An exotic atom with three K⁻, two π⁻ and one μ⁻ around a charge 6

Three K⁻, two π⁻ and one μ⁻, with masses rounded to 14/3, 4/3 and 1, move in the continuum around a fixed point charge, with Coulomb forces alone: H = Σ (pᵢ²/(2mᵢ) − 6/rᵢ) + Σ 1/rᵢⱼ. The K⁻ are bosons. The π⁻ are bosons. Bound the lowest energy E.

Final and intermediate bounds are rounded outwards (lower ones down, upper ones up). Gaps come from the printed bounds.

1. No repulsion. The 1s orbitals have exponents 28, 8 and 6 and energies −84, −24 and −18, so E ≥ −3·84 − 2·24 − 18 = −318.

2. Pair projections. By Cauchy–Schwarz, 1/rᵢⱼ is at least 1/⟨rᵢⱼ⟩ times the projector on both being in 1s. For 1s exponents a and b, ⟨r⟩ = 3/(2a) + 3/(2b) − (3a² + 7ab + 3b²)/(2(a + b)³). With lengths in units of 1/6:
K⁻K⁻: ⟨r⟩ = 35/(16·(14/3)) ≤ 0.4688, and 6/0.4688 ≥ 12.79
K⁻π⁻: ⟨r⟩ = 3/(28/3) + 3/(8/3) − (3·(14/3)² + 7·(14/3)·(4/3) + 3·(4/3)²)/(2·6³) ≤ 1.183, and 6/1.183 ≥ 5.07
K⁻μ⁻: ⟨r⟩ = 3/(28/3) + 3/2 − (3·(14/3)² + 7·(14/3) + 3·1²)/(2·(17/3)³) ≤ 1.544, and 6/1.544 ≥ 3.88
π⁻π⁻: ⟨r⟩ = 35/(16·(4/3)) ≤ 1.641, and 6/1.641 ≥ 3.65
π⁻μ⁻: ⟨r⟩ = 3/(8/3) + 3/2 − (3·(4/3)² + 7·(4/3) + 3·1²)/(2·(7/3)³) ≤ 1.930, and 6/1.930 ≥ 3.10
Leaving 1s costs at least 63 for K⁻, 18 for π⁻ and 13.5 for μ⁻. The projectors commute, so it's enough to list the extra energy by how many of each species stay in 1s:
(3, 2, 1): 3·12.79 + 6·5.07 + 3·3.88 + 3.65 + 2·3.10 = 90.28
(3, 2, 0): 13.5 + 3·12.79 + 6·5.07 + 3.65 = 85.94
(3, 1, 1): 18 + 3·12.79 + 3·5.07 + 3·3.88 + 3.10 = 86.32
(3, 1, 0): 18 + 13.5 + 3·12.79 + 3·5.07 = 85.08
(3, 0, 1): 2·18 + 3·12.79 + 3·3.88 = 86.01
(3, 0, 0): 2·18 + 13.5 + 3·12.79 = 87.87
(2, 2, 1): 63 + 12.79 + 4·5.07 + 2·3.88 + 3.65 + 2·3.10 = 113.68
(2, 2, 0): 63 + 13.5 + 12.79 + 4·5.07 + 3.65 = 113.22
(2, 1, 1): 63 + 18 + 12.79 + 2·5.07 + 2·3.88 + 3.10 = 114.79
In all other cases the excitations alone cost more than the first row. The least is at (3, 1, 0), so E ≥ −318 + 85.08 ≥ −233.0.

3. A trial state. The orbital e^(−ar) has ⟨p²⟩ = a² and ⟨1/r⟩ = a, and repels e^(−br) by ab(a² + 3ab + b²)/(a + b)³. Use e^(−25r) for K⁻, e^(−4r) for π⁻ and e^(−2r) for μ⁻.
K⁻: 25²/(28/3) − 6·25 ≤ −83.0
π⁻: 4²/(8/3) − 6·4 = −18
μ⁻: 2²/2 − 6·2 = −10
K⁻K⁻: ⟨1/r⟩ = 5·25/8 ≤ 15.63
K⁻π⁻: ⟨1/r⟩ = 25·4·(25² + 3·25·4 + 4²)/29³ ≤ 3.86
K⁻μ⁻: ⟨1/r⟩ = 25·2·(25² + 3·25·2 + 2²)/27³ ≤ 1.98
π⁻π⁻: ⟨1/r⟩ = 5·4/8 = 2.5
π⁻μ⁻: ⟨1/r⟩ = 4·2·(4² + 3·4·2 + 2²)/6³ ≤ 1.63
E ≤ −3·83.0 − 2·18 − 10 + 3·15.63 + 6·3.86 + 3·1.98 + 2.5 + 2·1.63 = −853/4 ≤ −213.2.

Result: −233.0 ≤ E ≤ −213.2. The gap is 18.9% of the trial energy's rise above step 1, 104.8. The trial orbitals correspond to charges of about 5.36 for K⁻, 3.00 for π⁻ and 2.00 for μ⁻. Step 2 is limited by the escape of one π⁻ and one μ⁻ from 1s, which saves 5.2 against (3, 2, 1).

Second case. Three K⁻, two π⁻ and one μ⁻, with masses rounded to 14/3, 4/3 and 1, move in the continuum around a fixed point charge, with Coulomb forces alone: H = Σ (pᵢ²/(2mᵢ) − 7/rᵢ) + Σ 1/rᵢⱼ.

1. No repulsion. The 1s orbitals have exponents 98/3, 28/3 and 7 and energies −343/3, −98/3 and −49/2, so E ≥ −3·(343/3) − 2·(98/3) − 49/2 = −2597/6 ≥ −432.9.

2. Pair projections. With lengths in units of 1/7:
K⁻K⁻: ⟨r⟩ = 35/(16·(14/3)) ≤ 0.4688, and 7/0.4688 ≥ 14.93
K⁻π⁻: ⟨r⟩ = 3/(28/3) + 3/(8/3) − (3·(14/3)² + 7·(14/3)·(4/3) + 3·(4/3)²)/(2·6³) ≤ 1.183, and 7/1.183 ≥ 5.91
K⁻μ⁻: ⟨r⟩ = 3/(28/3) + 3/2 − (3·(14/3)² + 7·(14/3) + 3·1²)/(2·(17/3)³) ≤ 1.544, and 7/1.544 ≥ 4.53
π⁻π⁻: ⟨r⟩ = 35/(16·(4/3)) ≤ 1.641, and 7/1.641 ≥ 4.26
π⁻μ⁻: ⟨r⟩ = 3/(8/3) + 3/2 − (3·(4/3)² + 7·(4/3) + 3·1²)/(2·(7/3)³) ≤ 1.930, and 7/1.930 ≥ 3.62
Leaving 1s costs at least 85.7 for K⁻, 24.5 for π⁻ and 18.3 for μ⁻.
(3, 2, 1): 3·14.93 + 6·5.91 + 3·4.53 + 4.26 + 2·3.62 = 105.34
(3, 2, 0): 18.3 + 3·14.93 + 6·5.91 + 4.26 = 102.81
(3, 1, 1): 24.5 + 3·14.93 + 3·5.91 + 3·4.53 + 3.62 = 104.23
(3, 1, 0): 24.5 + 18.3 + 3·14.93 + 3·5.91 = 105.32
(3, 0, 1): 2·24.5 + 3·14.93 + 3·4.53 = 107.38
(3, 0, 0): 2·24.5 + 18.3 + 3·14.93 = 112.09
(2, 2, 1): 85.7 + 14.93 + 4·5.91 + 2·4.53 + 4.26 + 2·3.62 = 144.83
(2, 2, 0): 85.7 + 18.3 + 14.93 + 4·5.91 + 4.26 = 146.83
In all other cases the excitations alone cost more than the first row. The least is at (3, 2, 0), so E ≥ −2597/6 + 102.81 = −99007/300 ≥ −330.1.

3. A trial state. Use e^(−30r) for K⁻, e^(−5r) for π⁻ and e^(−3r) for μ⁻.
K⁻: 30²/(28/3) − 7·30 ≤ −113.5
π⁻: 5²/(8/3) − 7·5 ≤ −25.6
μ⁻: 3²/2 − 7·3 = −16.5
K⁻K⁻: ⟨1/r⟩ = 5·30/8 = 18.75
K⁻π⁻: ⟨1/r⟩ = 30·5·(30² + 3·30·5 + 5²)/35³ ≤ 4.82
K⁻μ⁻: ⟨1/r⟩ = 30·3·(30² + 3·30·3 + 3²)/33³ ≤ 2.96
π⁻π⁻: ⟨1/r⟩ = 5·5/8 ≤ 3.13
π⁻μ⁻: ⟨1/r⟩ = 5·3·(5² + 3·5·3 + 3²)/8³ ≤ 2.32
E ≤ −3·113.5 − 2·25.6 − 16.5 + 3·18.75 + 6·4.82 + 3·2.96 + 3.13 + 2·2.32 ≤ −306.3.

Result: −330.1 ≤ E ≤ −306.3. The gap is 18.8% of the trial energy's rise above step 1, 126.6. The trial orbitals correspond to charges of about 6.43 for K⁻, 3.75 for π⁻ and 3.00 for μ⁻. Step 2 is limited by the escape of one μ⁻ from 1s, which saves 2.53 against (3, 2, 1).

Third case. Three K⁻, two π⁻ and one μ⁻, with masses rounded to 14/3, 4/3 and 1, move in the continuum around a fixed point charge, with Coulomb forces alone: H = Σ (pᵢ²/(2mᵢ) − 30/rᵢ) + Σ 1/rᵢⱼ.

1. No repulsion. The 1s orbitals have exponents 140, 40 and 30 and energies −2100, −600 and −450, so E ≥ −3·2100 − 2·600 − 450 = −7950.

2. Pair projections. With lengths in units of 1/30:
K⁻K⁻: ⟨r⟩ = 35/(16·(14/3)) ≤ 0.4688, and 30/0.4688 ≥ 63.99
K⁻π⁻: ⟨r⟩ = 3/(28/3) + 3/(8/3) − (3·(14/3)² + 7·(14/3)·(4/3) + 3·(4/3)²)/(2·6³) ≤ 1.183, and 30/1.183 ≥ 25.35
K⁻μ⁻: ⟨r⟩ = 3/(28/3) + 3/2 − (3·(14/3)² + 7·(14/3) + 3·1²)/(2·(17/3)³) ≤ 1.544, and 30/1.544 ≥ 19.43
π⁻π⁻: ⟨r⟩ = 35/(16·(4/3)) ≤ 1.641, and 30/1.641 ≥ 18.28
π⁻μ⁻: ⟨r⟩ = 3/(8/3) + 3/2 − (3·(4/3)² + 7·(4/3) + 3·1²)/(2·(7/3)³) ≤ 1.930, and 30/1.930 ≥ 15.54
Leaving 1s costs at least 1575 for K⁻, 450 for π⁻ and 337.5 for μ⁻.
(3, 2, 1): 3·63.99 + 6·25.35 + 3·19.43 + 18.28 + 2·15.54 = 451.72
(3, 2, 0): 337.5 + 3·63.99 + 6·25.35 + 18.28 = 699.85
(3, 1, 1): 450 + 3·63.99 + 3·25.35 + 3·19.43 + 15.54 = 791.85
(2, 2, 1): 1575 + 63.99 + 4·25.35 + 2·19.43 + 18.28 + 2·15.54 = 1828.61
In all other cases the excitations alone cost more than the first row. The least is at (3, 2, 1), so E ≥ −7950 + 451.72 ≥ −7498.3.

3. A trial state. Use e^(−137r) for K⁻, e^(−36r) for π⁻ and e^(−27r) for μ⁻.
K⁻: 137²/(28/3) − 30·137 ≤ −2099.0
π⁻: 36²/(8/3) − 30·36 = −594
μ⁻: 27²/2 − 30·27 = −445.5
K⁻K⁻: ⟨1/r⟩ = 5·137/8 ≤ 85.63
K⁻π⁻: ⟨1/r⟩ = 137·36·(137² + 3·137·36 + 36²)/173³ ≤ 33.21
K⁻μ⁻: ⟨1/r⟩ = 137·27·(137² + 3·137·27 + 27²)/164³ ≤ 25.66
π⁻π⁻: ⟨1/r⟩ = 5·36/8 = 22.5
π⁻μ⁻: ⟨1/r⟩ = 36·27·(36² + 3·36·27 + 27²)/63³ ≤ 19.21
E ≤ −3·2099.0 − 2·594 − 445.5 + 3·85.63 + 6·33.21 + 3·25.66 + 22.5 + 2·19.21 ≤ −7336.4.

Result: −7498.3 ≤ E ≤ −7336.4. The gap is 26.4% of the trial energy's rise above step 1, 613.6. The trial orbitals correspond to charges of about 29.4 for K⁻, 27.0 for π⁻ and 27.0 for μ⁻.